Stark shift of ethanethioic S-acid at 8 kV/cm

Treat ethanethioic S-acid (SMILES CC(=O)S), with the dihedral O–C–S–H near 0°, as a rigid rotor with principal axes a, b and c, ignoring nuclear spin and any torsion or inversion (whose tunnelling can average away a component of a real dipole). Its calculated dipole (B3LYP/def2-SVPD) is 0.21 D along the a axis and 1.87 D along the b axis. With no angular momentum about the field, a state is a function of the field's direction n = (x, y, z) in the frame (a, b, c). In GHz, with its rounded rotational constants, a coupling of 0.5034 per D·kV/cm and L = −i n×∇ on the unit sphere,

H = 9.85 L_x² + 4.85 L_y² + 3.32 L_z² − 0.85x − 7.53y.

Bound its lowest eigenvalue E, and how well 8 kV/cm orients the dipole. All claims are about this model, not about experiment.

Bounds, including derived ones and any figure marked "at least", are rounded outwards (lower ones down, upper ones up), and the field term's minimum is rounded down. Gaps and percentages come from the printed bounds.

The field term alone gives E ≥ −7.57783. To use the kinetic energy, take Barta's bound E ≥ min Hψ/ψ with ψ = exp(k·n). The linear part of this local energy is (8.17k_x − 0.85)x + (13.17k_y − 7.53)y, when k_z = 0, and the rest is −9.85(n×k)_x² − 4.85(n×k)_y² − 3.32(n×k)_z². Cancelling the linear part, with k ≈ (0.104, 0.572, 0), proves E ≥ −3.28. The better choice k = (0.07, 0.43, 0) has

Hψ/ψ ≈ −0.2781x − 1.8669y − 0.6139x² + 0.1999xy − 0.0163y² − 1.845z².

Add 1.846(x² + y² + z² − 1), which is zero, and complete the squares:

1.232(x + 0.0811y − 0.1129)² + 1.822(y − 0.5062)² + 0.00097z² − 2.3285.

Done in exact fractions, this gives E ≥ −2.329.

From above, k = (0.09, 0.53, 0) has |⟨n⟩| = coth 2|k| − 1/(2|k|) = 0.3334975, with |k| = 0.5375872, and energy (0.3334975/0.5375872)(4.085·0.09² + 6.585·0.53² − 0.85·0.09 − 7.53·0.53). Hence E ≤ −1.3552.

For a convergent ladder, keep the spherical harmonics up to J, and within the rest replace the field term by its minimum, about −7.57783. That lowers H and leaves only shell J + 1 coupled; higher shells lie above 3.32(J + 2)(J + 3) − 7.57783. At J = 0 the coupled levels solve E = −0.85²/[3(0.592 − E)] − 7.53²/[3(5.592 − E)], the rest of shell 1 lies at 7.122, and the bound is the least of all these.

J | lower | Ritz (upper) | gap/|E| | time
0 | −2.5 | 0 | 183% | 5 ms
1 | −1.377 | −1.328 | 3.6% | 6 ms
2 | −1.36520 | −1.36490 | 0.022% | 5 ms
3 | −1.3651593 | −1.3651585 | 5.9×10⁻⁵% | 6 ms
4 | −1.3651593 | −1.3651592 | 7.3×10⁻⁶% | 8 ms

So the exponentials miss E by 71% from below and 0.73% from above, and the ladder passes them at J = 1 and J = 2. Second-order perturbation theory, −(0.85²/8.17 + 7.53²/13.17)/3 = −1.4646, is too low by at least 0.099. Harmonic libration about the field, with quanta 7.093 and 12.18, gives half their sum less 7.57783, or 2.059, too high by at least 3.4. Taken alone, the dipole along a gives [−0.029401, −0.029400] and the dipole along b gives [−1.3405, −1.3404]; their sum is too low by at least 0.0046.

E is concave in the field, and its slope against the relative field is −√(0.85² + 7.53²)⟨cos⟩, for the angle between dipole and field. At 7.92 and 8.08 kV/cm it is at least −1.33967 and −1.39085, against at most −1.36515 midway. So (−1.33967 + 1.36515)/0.01 ≤ √(0.85² + 7.53²)⟨cos⟩ ≤ (−1.36515 + 1.39085)/0.01, and for ethanethioic S-acid ⟨cos⟩ lies in [0.3362, 0.3392]. The last Ritz state has ⟨n⟩ = (0.058, 0.333, 0), uncertified, for a dipole along (0.112, 0.994, 0). The next eigenvalue of this H, 8.17 above E without a field, lies in [7.615206, 7.615207] by the last row's matrices, which is 8.98036 to 8.98037 above it.

Gaps and ratios use the printed bounds unless stated. Intermediate decimals and uncertified values are each rounded from full precision, but the libration estimate uses the printed ones. The comparisons with E use the table's best bounds, which are tighter than the worked exponentials'.